Where are the electrons of Am⁴⁵⁺?

Am⁴⁵⁺ (tin-like americium) has 50 electrons and a fixed nucleus, with H = Σᵢ(−½∇ᵢ² − 95/rᵢ) + W (continuum, nonrelativistic, atomic units), where W sums 1/rᵢⱼ over 1225 pairs. Let n count the electrons within R of the nucleus. Bound ⟨n⟩ in an exact ground state, of energy E, for R = 0.021, 0.072, 0.2, 0.41 and 0.51 bohr.

Bounds are rounded outwards (lower ones down, upper ones up). The gap and percentages come from the printed numbers.

The Hartree–Fock determinant [Kr] 4d¹⁰ 4f⁴ ⁵I gives E ≤ −26437. So for any number t, a lower bound L on H + tn gives, in the ground state, t⟨n⟩ ≥ L − E ≥ L + 26437. Smearing the 50 electrons to Gaussians of width s lowers their repulsion, and their difference from a screening charge (charges q shaped like exp(−r²/a²)) has a positive Coulomb energy. Dropping that square gives Onsager's inequality W ≥ Σᵢu(rᵢ) − D, with u(r) = maxₛ[Σq erf(r/√(a² + s²))/r − 1/(√(2π)s)] and D = ΣΣqq′/√(π(a² + a′²)). That leaves independent electrons, whose lowest levels we add up. At t = 0, (q, a) = (1.7, 0.015), (5.1, 0.042), (15.8, 0.1), (27.5, 0.27) gives D ≤ 6271.71 (the unrounded sum of self-energies near 76.9, 247, 996, 1117 and cross terms near 219, 300, 195, 838, 579, 1703). At a few radii, with one term for each Gaussian and the smeared electron's self-energy last, adding the terms as rounded:

r | best s | u(r) | screened charge 95 − ru
0.01 | 0.011 | 94 + 130 + 177 + 115 − 36 = 480 | 90.2
0.02 | 0.014 | 71 + 122 + 174 + 115 − 28 = 454 | 85.9
0.05 | 0.022 | 33.7 + 88.1 + 161.2 + 113.3 − 18.1 = 378.2 | 76.1
0.1 | 0.036 | 17.0 + 50.5 + 129.0 + 109.0 − 11.1 = 294.4 | 65.6
0.2 | 0.064 | 8.5 + 25.5 + 77.6 + 95.1 − 6.2 = 200.5 | 54.9
0.5 | 0.17 | 3.40 + 10.20 + 31.59 + 53.53 − 2.35 = 96.37 | 46.8

Lower bounds on the filled levels of −½∇² − 95/r + u are 1s² −4049.29, 2s² −772.83, 2p⁶ −752.74, 3s² −252.04, 3p⁶ −241.98, 3d¹⁰ −222.77, 4s² −111.01, 4p⁶ −106.26, 4d¹⁰ −97.44, 4f⁴ −85.97, so E ≥ −20522.20 − 6271.71 ≥ −26794. That gap, 357 or 1.4% of the upper bound's size, gets divided by t, so t can't be small, while a large t distorts the atom.

The term tn is a barrier of radius R for t > 0, which bounds the count from below, and a well for t < 0, which bounds it from above. The screening is refitted each time. The table has the best t tried from a round series, and, if that gives information, a smaller and a larger one (or two smaller ones for the well at R = 0.41, where the deepest tried was best).

R | t | L | count
0.021 | 1000 | −24897 | ≥ 1.5
0.021 | 2000 | −23213 | ≥ 1.6
0.021 | 5000 | −19805 | ≥ 1.3
0.021 | −700 | −28256 | ≤ 2.6
0.021 | −1500 | −30080 | ≤ 2.5
0.021 | −3000 | −34089 | ≤ 2.6
0.072 | 150 | −25330 | ≥ 7.3
0.072 | 300 | −23980 | ≥ 8.1
0.072 | 700 | −21080 | ≥ 7.6
0.072 | −150 | −28386 | ≤ 13.0
0.072 | −300 | −30122 | ≤ 12.3
0.072 | −700 | −35587 | ≤ 13.1
0.2 | 70 | −24874 | ≥ 22.3
0.2 | 150 | −22874 | ≥ 23.7
0.2 | 300 | −20379 | ≥ 20.1
0.2 | −50 | −28257 | ≤ 36.4
0.2 | −100 | −29889 | ≤ 34.6
0.2 | −200 | −33661 | ≤ 36.2
0.41 | 30 | −25457 | ≥ 32.6
0.41 | 70 | −23930 | ≥ 35.8
0.41 | 150 | −21489 | ≥ 32.9
0.41 | −200 | −36549 | ≤ 50.6 (no information)
0.41 | −500 | −51473 | ≤ 50.1 (no information)
0.41 | −1000 | −76427 | ≤ 49.99
0.51 | 20 | −25818 | ≥ 30.9
0.51 | 50 | −24433 | ≥ 40.0
0.51 | 100 | −22648 | ≥ 37.8
0.51 | −1000 | −76711 | ≤ 50.3 (no information)

For the barrier of height 300 and radius 0.072, (q, a) = (1.7, 0.016), (4.1, 0.043), (16.5, 0.11), (27.6, 0.28) gives D ≤ 5750.90 and, per electron, the lower bounds 1s² −3789.97, 2s² −628.74, 2p⁶ −568.48, 3s² −228.84, 3p⁶ −218.32, 3d¹⁰ −211.05, 4s² −104.91, 4p⁶ −100.57, 4d¹⁰ −93.34, 4f⁴ −88.90, so H + tn ≥ −18228.64 − 5750.90 ≥ −23980. Hence ⟨n⟩ ≥ (−23980 + 26437)/300 ≥ 8.1.

For the well of depth 300 and radius 0.072, (q, a) = (1.5, 0.014), (7.1, 0.043), (14.1, 0.093), (27.1, 0.25) gives D ≤ 6834.10 and, per electron, the lower bounds 1s² −4311.41, 2p⁶ −970.07, 2s² −954.48, 3s² −268.02, 3p⁶ −256.40, 3d¹⁰ −256.38, 4s² −115.25, 4p⁶ −110.27, 4d¹⁰ −107.03, 4f⁴ −83.56, so H + tn ≥ −23287.10 − 6834.10 ≥ −30122. Hence ⟨n⟩ ≤ (−30122 + 26437)/(−300) ≤ 12.3.

Taking the best rows, and that the count lies between 0 and 50:

R | subshells with ⟨r⟩ < R | determinant's count | certified count | enclosed charge 95 − ⟨n⟩
0.021 | 1s | 2.0 | 1.6 to 2.5 | 92.5 to 93.4
0.072 | 1s 2s 2p | 10.1 | 8.1 to 12.3 | 82.7 to 86.9
0.2 | 1s 2s 2p 3s 3p 3d | 28.2 | 23.7 to 34.6 | 60.4 to 71.3
0.41 | 1s 2s 2p 3s 3p 3d 4s 4p 4d 4f | 45.9 | 35.8 to 49.99 | 45.01 to 59.2
0.51 | 1s 2s 2p 3s 3p 3d 4s 4p 4d 4f | 49.0 | 40.0 to 50.0 | 45.0 to 55.0

The intervals span 45%, 42%, 39%, 31% and 20% of the determinant's counts. On average at most 10.0 electrons lie beyond 0.51 bohr.